The three lowest Pᵉ levels of four bosons on a centre of charge 18, by Lehmann's method

Four identical spinless bosons of unit mass and charge −1 move around a fixed charge Z = 18. In the continuum and in atomic units, H = Σᵢ(pᵢ²/2 − 18/rᵢ) + Σᵢ<ⱼ 1/rᵢⱼ. The sector Pᵉ has L = 1 and even parity, with multiplets at E₁ ≤ E₂ ≤ …. Enclose E₁, E₂ and E₃.

Bounds and ranges are rounded outwards (lower ends down, upper ends up), with c and η rounded up. Gaps and the last table's ranges come from the printed numbers.

For a large nuclear charge Z, first-order perturbation theory gives:
order as Z → ∞ | configuration | energy | at Z = 18
1 | 1s²2p3p | −(85/72)Z² + 1.4526Z | −356.35
2 | 1s²2p4p | −(37/32)Z² + 1.3226Z | −350.82
3 | 1s²2p5p | −(229/200)Z² + 1.2600Z | −348.30
4 | 1s²2p6p | −(41/36)Z² + 1.2254Z | −346.94

Lehmann's method needs a proved count of the Pᵉ levels below some ρ. Bazley's inequality 1/r₁₂ ≥ P(P r₁₂ P)⁻¹P gives solvable Hamiltonians below H, where P projects on pairs from a set of hydrogenic and compact Slater-type orbitals. All omitted orbitals of each l are lowered to the first of them (marked ≥) and feel no repulsion, so the lowest state that uses one is infinitely degenerate, and caps every bound.
orbitals | states | cap (core + omitted orbitals) | E₁ ≥ | E₂ ≥ | E₃ ≥ | E₄ ≥
no repulsion | – | – | −382.5 | −374.625 | −370.98 | −369
1s, 2p–6p | 160 | P° + ≥7p at −352.020 | −362.122 | −356.176 | −353.469 | −352.020
1s, 2p–7p, 3d + 2 compact | 819 | P° + ≥8p at −348.851 | −359.618 | −353.737 | −351.049 | −349.597
1s, 2p–7p, 3d + 5 compact | 1990 | P° + ≥8p at −348.026 | −358.659 | −352.860 | −350.202 | −348.763
1s, 2p–7p, 3d + 9 compact | 5376 | P° + ≥8p at −347.674 | −358.208 | −352.460 | −349.827 | −348.400
1s, 2p–7p, 3d + 14 compact | 13349 | P° + ≥8p at −347.527 | −358.002 | −352.280 | −349.661 | −348.244
1s, 2p–7p, 3d + 25 compact | 73299 | P° + ≥8p at −347.384 | −357.795 | −352.093 | −349.489 | −348.084

From above, 500 Gaussians exp(−Σ aᵢⱼ rᵢ·rⱼ) times one component of u × v, with u and v linear in the rᵢ, projected on Pᵉ, give E₁ ≤ −357.5335, E₂ ≤ −351.8229 and E₃ ≤ −349.217. E₁ and E₂ are at least 5.4 apart; E₂ and E₃ are at least 2.3 apart; E₃ and E₄ are at least 1.1 apart. So exactly three levels lie below ρ = −348.084.

If (H − x)(H − ρ)/(H + c) is negative on a j-dimensional trial space, with H + c > 0, at least j levels lie between x and ρ. For normalized Ritz vectors ψᵢ with values Uᵢ, the inverse is needed only on Rᵢ = (H − Uᵢ)ψᵢ, and only from above (Goerisch). Split H into kinetic and potential energy, T + V. In this sector H ≥ −357.795, so a dilation gives 0.86T + V ≥ −357.795/0.86. Hence H + c ≥ 0.14(T + 40) for c = 421.7 ≥ 0.14 × 40 + 357.795/0.86. Heat kernels then give a matrix η ≥ ⟨Rᵢ,(T + 40)⁻¹Rⱼ⟩. As (ρ + c)/0.14 ≤ 526, level i loses about 526ηᵢᵢ/(ρ − Uᵢ) while that is well below the spacings. Otherwise a higher vector's loss can drag down the levels beneath it. The proved bounds solve the whole 3×3 problem, in ball arithmetic.
25 Gaussians (7.0 s):
  U₁ = −357.102, ‖R₁‖² = 17700, η₁₁ = 0.373, proved E₁ ≥ −412.9
  U₂ = −351.210, ‖R₂‖² = 18500, η₂₂ = 0.497, proved E₂ ≥ −389.6
  U₃ = −348.592, ‖R₃‖² = 18600, η₃₃ = 0.511, proved E₃ ≥ −373.1
70 Gaussians (29 s):
  U₁ = −357.496, ‖R₁‖² = 6640, η₁₁ = 0.0278, proved E₁ ≥ −362.74
  U₂ = −351.779, ‖R₂‖² = 7140, η₂₂ = 0.0335, proved E₂ ≥ −359.01
  U₃ = −349.173, ‖R₃‖² = 7200, η₃₃ = 0.0346, proved E₃ ≥ −356.23
200 Gaussians (170 s):
  U₁ = −357.531, ‖R₁‖² = 2300, loss ≈ 526 × 0.00267/9.45 = 0.15, proved E₁ ≥ −357.680
  U₂ = −351.820, ‖R₂‖² = 2290, loss ≈ 526 × 0.00305/3.74 = 0.43, proved E₂ ≥ −352.267
  U₃ = −349.214, ‖R₃‖² = 2250, loss ≈ 526 × 0.00340/1.13 = 1.6, proved E₃ ≥ −350.74
500 Gaussians (1100 s):
  U₁ = −357.5335, ‖R₁‖² = 606, loss ≈ 526 × 1.95×10⁻⁴/9.45 = 0.011, proved E₁ ≥ −357.5444
  U₂ = −351.8229, ‖R₂‖² = 622, loss ≈ 526 × 2.51×10⁻⁴/3.74 = 0.035, proved E₂ ≥ −351.8584
  U₃ = −349.217, ‖R₃‖² = 636, loss ≈ 526 × 3.22×10⁻⁴/1.13 = 0.15, proved E₃ ≥ −349.367

Lower bounds with 500 Gaussians, and gaps relative to binding energies of about 12.9, 7.18 and 4.57:
method | E₁ | E₂ | E₃
comparison Hamiltonian | −357.795 (2.0%) | −352.093 (3.8%) | −349.489 (6.0%)
Lehmann without the weight 1/(H + c) | −911 (4300%) | −519 (2300%) | −421.7 (1600%)
one vector, ρ = the next comparison level | −357.5512 (0.14%) | −351.8784 (0.77%) | −349.367 (3.3%)
one vector, ρ = the bound just proved for the level above | −357.5506 (0.13%) | −351.8757 (0.74%) | −349.367 (3.3%)
all three vectors together | −357.5444 (0.084%) | −351.8584 (0.49%) | −349.367 (3.3%)
For E₁, moving ρ from −352.093 to −348.084 by including the higher vectors narrows the gap by a factor of 1.6.

A core with L = 0 and even parity can't couple with a free boson to Pᵉ. The Pᵉ continuum starts at the lowest P° level of three bosons, which a separate calculation puts in [−344.649, −344.647]. The best enclosures follow, with each binding energy also written as 112.5/ν². The last two columns are the trial states', and uncertified.
i | Eᵢ | Eᵢ − E₁ | binding | ν | ⟨Σrᵢ⟩ | repulsion
1 | [−357.5444, −357.5335] | 0 | [12.884, 12.898] | [2.9533, 2.9550] | 1.30 | 23.79
2 | [−351.8584, −351.8229] | [5.675, 5.722] | [7.173, 7.212] | [3.949, 3.961] | 1.99 | 21.80
3 | [−349.367, −349.217] | [8.16, 8.33] | [4.56, 4.72] | [4.882, 4.967] | 2.88 | 20.85